Glauber dynamics of the hard-core gas on the honeycomb lattice with a site on every edge

Every site of the honeycomb lattice with a site on every edge (each corner site has 3 neighbours; each edge site has 2 neighbours) has a particle (●) or none (○). A configuration's weight has a factor 0 per bond with both ends occupied, 1/3 per particle on corner sites and 1/2 per particle on edge sites. At rate 1 each site is redrawn given the rest. Bound the generator's least nonzero decay rate Δ, for all large periodic systems whose sides are multiples of 6 cells.

All bounds and ranges are rounded outwards (lower limits down, upper ones up). The percentage width comes from the printed bounds.

Dobrushin's bound. A one-site difference between two coupled copies heals at rate 1. It spreads to a neighbour no faster than its influence, the total variation by which it changes that neighbour's law. So Δ ≥ 1 − Σ influence. Throughout, outside neighbours are treated as independent, even if shared or adjacent, which only adds cases. A site's law, as one neighbour (the partner) changes, with one row for each value of its odds:
other neighbours | odds ●:○ without the partner | P(●) if the partner is ●, ○ | influence
corner site:
●● | 0:1 | 0, 0 | 0
○○ | 1:3 | 0, 1/4 | 1/4
edge site:
● | 0:1 | 0, 0 | 0
○ | 1:2 | 0, 1/3 | 1/3
Here weighting corner and edge sites 7:5 multiplies each term by the neighbour's weight over the site's, and 1 − max((15/7)·1/3, (14/5)·1/4) gives Δ ≥ 2/7.

Pairs. Minus the generator is a sum H of projectors hₓ = 1 − (conditional average over site x), which commute unless adjacent, so H² ≥ H + Σ{h,h′} over bonds. Also {h,h′} ≥ −c(th + h′/t) for any t > 0, with c the two sites' maximal correlation given the rest. The largest distinct values:
their odds without each other | joint weights | c²
1:3, 1:2 | [[0,2], [3,6]] | 6²/(2·9·3·8) = 1/12
So c ≤ 0.2887. Then weighting corner and edge sites 5:4 multiplies each term by the neighbour's weight over the site's, and 1 − max((12/5)·0.2887, (5/2)·0.2887) gives Δ ≥ 0.278.

Clusters. A semidefinite program shares the products in H² among the bonds and the connected sets of k sites, so that each set's Σb{h,h′} + Σah is ≥ 0 for every boundary. Then Δ ≥ 1 − Σa, summed over the sets that contain a site.
k | shapes | boundary cases | Δ ≥ (each a constant) | Δ ≥ (each a depends on the neighbours) | unknowns in the latter | seconds
2 | 1 | 3 | 0.292 | 0.292 | 2 | 0.01
3 | 2 | 11 | 0.404 | 0.404 | 10 | 0.03
4 | 2 | 15 | 0.475 | 0.475 | 16 | 0.05
5 | 3 | 25 | 0.493 | 0.493 | 31 | 0.2
Without the positive products of non-neighbours, k = 5 gives 0.350.

Upper bound. Δ ≤ ⟨H²⟩/⟨H⟩ for any test function. Take Σεₓuₓ, with u = 1, 0 on ●, ○ and ε alternating in sign, of size 2:1 on corner and edge sites. With dₓ = hₓuₓ, the ratio is 1 + 2Σ_bonds Re(ε*ε′)⟨dd′⟩/Σ_sites |ε|²⟨d²⟩. Each average lies between its extremes over all boundary conditions of a surrounding patch:
patch | ⟨d²⟩ corner | ⟨d²⟩ edge | ⟨dd′⟩ | Δ ≤
5 sites (0.01 s) | 0.067 to 0.147 | 0.146 to 0.203 | 0.0182 to 0.0455 | 0.756
10 sites (0.01 s) | 0.0701 to 0.0853 | 0.169 to 0.184 | 0.0192 to 0.0239 | 0.627
14 sites (0.03 s) | 0.0759 to 0.0838 | 0.176 to 0.183 | 0.0208 to 0.0239 | 0.591
20 sites (0.5 s) | 0.0759 to 0.0775 | 0.177 to 0.181 | 0.0216 to 0.0233 | 0.555
Per cell, the last is 1 + (−24·0.0216)/(8·0.0775 + 3·0.181). So 0.493 ≤ Δ ≤ 0.555, a width of 11% of the upper bound.